A one-particle bond with moving nuclei: masses 1000, 1000 and 1 and charges 1, 1 and −1

In the 3D continuum (ħ = 1), three particles with masses 1000, 1000 and 1 and charges 1, 1 and −1 have
H = p₁²/2000 + p₂²/2000 + p₃²/2 + 1/r₁₂ − 1/r₁₃ − 1/r₂₃.
E is the bottom of the spectrum at zero total momentum, with no exchange symmetry imposed.

Final and intermediate bounds are rounded outwards (lower ones down, upper ones up) unless uncertified, with their coefficients and those of P rounded in the safe direction. Gaps come from the printed bounds.

1. Trial states. Any state's mean energy bounds E from above. With R = r₁₂, take ψ² = Rⁿ exp(−r₁₃ − r₂₃ − (b − 1)R). Integrating out particle 3 leaves R the weight (3 + 3R + R²)Rⁿ⁺²e^(−bR), and a factor 1/r₁₃ replaces the bracket by 3 + 3R. Below, the integrals are in units of n!/bⁿ⁺¹. By parts, ψ = e^(−F) has ⟨pᵢ²⟩ = ⟨∇ᵢ²F⟩/2. With ⟨1/r₂₃⟩ = ⟨1/r₁₃⟩, that gives ⟨p₃²⟩ = ⟨1/r₁₃⟩ and ⟨p₁²⟩ = ⟨p₂²⟩ = ⟨2/r₁₃ + 2(b − 1)/R − n/R²⟩/4. The kinetic energy is T = 0.5005⟨1/r₁₃⟩ + (2(b − 1)⟨1/R⟩ − n⟨1/R²⟩)/4000, and the net attraction is V = 2⟨1/r₁₃⟩ − ⟨1/R⟩. The best dilation gives −V²/(4T). A scan up to n = 24 suggests the last of these:
n = 0, b = 1.1: the norm is 6/1.1² + 18/1.1³ + 24/1.1⁴ ≈ 34.87467, and ⟨1/r₁₃⟩ ≈ (6/1.1² + 18/1.1³)/34.87467 ≈ 0.529965 and ⟨1/R⟩ ≈ (3/1.1 + 6/1.1² + 6/1.1³)/34.87467 ≈ 0.349647.
So T ≤ 0.26527, V ≥ 0.71028 and E ≤ −0.71028²/(4·0.26527) ≤ −0.4754.
n = 8, b = 4.3: the norm is 270/4.3² + 2970/4.3³ + 11880/4.3⁴ ≈ 86.70671, and ⟨1/r₁₃⟩ ≈ (270/4.3² + 2970/4.3³)/86.70671 ≈ 0.599235, ⟨1/R⟩ ≈ (27/4.3 + 270/4.3² + 990/4.3³)/86.70671 ≈ 0.384437 and ⟨1/R²⟩ ≈ (3 + 27/4.3 + 90/4.3²)/86.70671 ≈ 0.163154.
So T ≤ 0.30023, V ≥ 0.81403 and E ≤ −0.81403²/(4·0.30023) ≤ −0.5517.
n = 24, b = 10.6: the norm is 1950/10.6² + 52650/10.6³ + 491400/10.6⁴ ≈ 100.484, and ⟨1/r₁₃⟩ ≈ (1950/10.6² + 52650/10.6³)/100.484 ≈ 0.61264, ⟨1/R⟩ ≈ (75/10.6 + 1950/10.6² + 17550/10.6³)/100.484 ≈ 0.38977 and ⟨1/R²⟩ ≈ (3 + 75/10.6 + 650/10.6²)/100.484 ≈ 0.15784.
So T ≤ 0.30756, V ≥ 0.83551 and E ≤ −0.83551²/(4·0.30756) ≤ −0.5674.

2. Fixed nuclei, from below. Dropping p₁² and p₂² can only lower E (Brattsev and Epstein). With r₁ and r₂ for r₁₃ and r₂₃, E is at least the least value of ε + 1/R, where ε is the lowest level of h = −∇²/2 − 1/r₁ − 1/r₂ with centres R apart. Put ξ = (r₁ + r₂)/R, η = (r₂ − r₁)/R, x = η² and ψ = (ξ + c)^σ·e^(−pξ)P(x), with σ = 2R/(2p) − 1. Then hψ/ψ + 2p²/R² = (GP/P − f)/(2r₁r₂), where y = 1/(ξ + c),
f = σ[2pc + σ + 1 − 2(p(c² − 1) + cσ)y + (σ − 1)(c² − 1)y²] and GP = (1 − x)(p²P − 2P′ − 4xP″) + 4xP′.
By Barta's inequality, P > 0 and GP ≥ P·max f prove that h is at least −2p²/R². P comes from the power series, and a polynomial is nonnegative on [0, 1] if its coefficients' running sums are.
R = 1.7, p = 1.31: σ = 3.4/2.62 − 1 ≈ 0.29771, and c = 0.9 gives f ≤ 1.089 − 0.011y + 0.040y² ≤ 1.095 for 0 < y ≤ 1/1.9. P = 1 + 0.3105x + 0.0283x² has GP − 1.095P = 0.0001 + 0.00015155x + 0.05072808x² − 0.04856563x³ ≥ 0. So R²ε ≥ −3.4322.
R = 3.3, p = 2.2: σ = 6.6/4.4 − 1 = 0.5, and c = 0.9 gives f ≤ 2.73 − 0.032y + 0.048y² ≤ 2.73 for 0 < y ≤ 1/1.9. P = 1 + 1.05x + 0.3x² has GP − 2.73P = 0.01 + 0.0755x + 1.551x² − 1.452x³ ≥ 0. So R²ε ≥ −9.68.
R = 7.8, p = 4.41: σ = 15.6/8.82 − 1 ≈ 0.76871, and c = 0.9 gives f ≤ 7.462 + 0.225y + 0.034y² ≤ 7.590 for 0 < y ≤ 1/1.9. P = 1 + 5.92x + 7.19x² + 3.79x³ + 1.15x⁴ has GP − 7.590P = 0.0181 − 0.008148x + 0.226987x² − 0.10964x³ + 22.728516x⁴ − 22.365315x⁵ ≥ 0. So R²ε ≥ −38.8962.

3. Between those distances. R²ε is concave, since in units of R the operator R²h is linear in R. So it lies above its chords, and for U = ε + 1/R:
R ≤ 0.73: the united atom gives R²ε ≥ −2R², and U ≥ −0.631.
0.73 to 1.7: R²ε ≥ 0.715 − 2.440R, so U ≥ 0.715/R² − 1.44/R ≥ −0.726, with the minimum at R ≈ 0.993.
1.7 to 3.3: R²ε ≥ 3.206 − 3.905R, so U ≥ 3.206/R² − 2.905/R ≥ −0.659, with the minimum at R ≈ 2.21.
3.3 to 7.8: R²ε ≥ 11.746 − 6.493R, so U ≥ 11.746/R² − 5.493/R ≥ −0.643, with the minimum at R ≈ 4.28.
R ≥ 7.8: ε rises with R (Lieb and Simon), so U ≥ −38.8962/7.8² ≥ −0.640.
So E ≥ −0.726.

Result: −0.726 ≤ E ≤ −0.5674. The gap is 28.0% of the trial state's total binding, 0.5674. The continuum starts with the atom of particles 1 and 3, at −(1000/1001)·1²/2 = −500/1001. So the system is bound by at least 0.0678, which the state with n = 0 fails to prove. The exact fixed-nucleus curve, which guided each R and p, would give −0.603 as the lower bound (uncertified).

Second case. Three particles with masses 1000, 1000 and 1 and charges 1.1, 1.1 and −1 have
H = p₁²/2000 + p₂²/2000 + p₃²/2 + 1.21/r₁₂ − 1.1/r₁₃ − 1.1/r₂₃.

1. Trial states. The kinetic energy is T = 0.5005⟨1/r₁₃⟩ + (2(b − 1)⟨1/R⟩ − n⟨1/R²⟩)/4000, and the net attraction is V = 2.2⟨1/r₁₃⟩ − 1.21⟨1/R⟩. The best dilation gives −V²/(4T). A scan up to n = 24 suggests the last of these:
n = 0, b = 1.04: the norm is 6/1.04² + 18/1.04³ + 24/1.04⁴ ≈ 42.0646, and ⟨1/r₁₃⟩ ≈ (6/1.04² + 18/1.04³)/42.0646 ≈ 0.51229 and ⟨1/R⟩ ≈ (3/1.04 + 6/1.04² + 6/1.04³)/42.0646 ≈ 0.32726.
So T ≤ 0.25641, V ≥ 0.73105 and E ≤ −0.73105²/(4·0.25641) ≤ −0.5210.
n = 8, b = 4: the norm is 270/4² + 2970/4³ + 11880/4⁴ = 109.6875, and ⟨1/r₁₃⟩ ≈ (270/4² + 2970/4³)/109.6875 ≈ 0.576923, ⟨1/R⟩ ≈ (27/4 + 270/4² + 990/4³)/109.6875 ≈ 0.356410 and ⟨1/R²⟩ ≈ (3 + 27/4 + 90/4²)/109.6875 ≈ 0.140171.
So T ≤ 0.28901, V ≥ 0.83797 and E ≤ −0.83797²/(4·0.28901) ≤ −0.6074.
n = 24, b = 10: the norm is 1950/10² + 52650/10³ + 491400/10⁴ = 121.29, and ⟨1/r₁₃⟩ ≈ (1950/10² + 52650/10³)/121.29 ≈ 0.594855, ⟨1/R⟩ ≈ (75/10 + 1950/10² + 17550/10³)/121.29 ≈ 0.367302 and ⟨1/R²⟩ ≈ (3 + 75/10 + 650/10²)/121.29 ≈ 0.140160.
So T ≤ 0.29854, V ≥ 0.86424 and E ≤ −0.86424²/(4·0.29854) ≤ −0.6254.

2. Fixed nuclei, from below. With r₁ and r₂ for r₁₃ and r₂₃, in units of length 10/11, E is at least 1.21 times the least value of ε + 1.1/R, where ε is the lowest level of h = −∇²/2 − 1/r₁ − 1/r₂ with centres R apart.
R = 1.7, p = 1.31: σ = 3.4/2.62 − 1 ≈ 0.29771, and c = 0.9 gives f ≤ 1.089 − 0.011y + 0.040y² ≤ 1.095 for 0 < y ≤ 1/1.9. P = 1 + 0.3105x + 0.0283x² has GP − 1.095P = 0.0001 + 0.00015155x + 0.05072808x² − 0.04856563x³ ≥ 0. So R²ε ≥ −3.4322.
R = 3.2, p = 2.14: σ = 6.4/4.28 − 1 ≈ 0.49533, and c = 0.9 gives f ≤ 2.649 − 0.038y + 0.048y² ≤ 2.649 for 0 < y ≤ 1/1.9. P = 1 + 0.965x + 0.256x² has GP − 2.649P = 0.0006 + 0.001429x + 1.1949196x² − 1.1723776x³ ≥ 0. So R²ε ≥ −9.1592.
R = 8.5, p = 4.78: σ = 17/9.56 − 1 ≈ 0.77824, and c = 0.9 gives f ≤ 8.080 + 0.324y + 0.033y² ≤ 8.260 for 0 < y ≤ 1/1.9. P = 1 + 7.29x + 10.6x² + 6.67x³ + 2.41x⁴ has GP − 8.260P = 0.0084 + 0.041036x − 0.027796x² + 0.291588x³ + 56.279216x⁴ − 55.064644x⁵ ≥ 0. So R²ε ≥ −45.6968.

3. Between those distances. R²ε is concave, since in units of R the operator R²h is linear in R. So it lies above its chords, and for U = ε + 1.1/R:
R ≤ 0.77: the united atom gives R²ε ≥ −2R², and U ≥ −0.572.
0.77 to 1.7: R²ε ≥ 0.674 − 2.416R, so U ≥ 0.674/R² − 1.316/R ≥ −0.643, with the minimum at R ≈ 1.02.
1.7 to 3.2: R²ε ≥ 3.058 − 3.818R, so U ≥ 3.058/R² − 2.718/R ≥ −0.604, with the minimum at R ≈ 2.25.
3.2 to 8.5: R²ε ≥ 12.901 − 6.894R, so U ≥ 12.901/R² − 5.794/R ≥ −0.651, with the minimum at R ≈ 4.45.
R ≥ 8.5: ε rises with R (Lieb and Simon), so U ≥ −45.6968/8.5² ≥ −0.633.
So E ≥ −1.21·0.651 ≥ −0.7878.

Result: −0.7878 ≤ E ≤ −0.6254. The gap is 26.0% of the trial state's total binding, 0.6254. The continuum starts with the atom of particles 1 and 3, at −(1000/1001)·1.1²/2 = −55/91. So the system is bound by at least 0.0210, which the state with n = 0 fails to prove. The exact fixed-nucleus curve would give −0.672 as the lower bound (uncertified).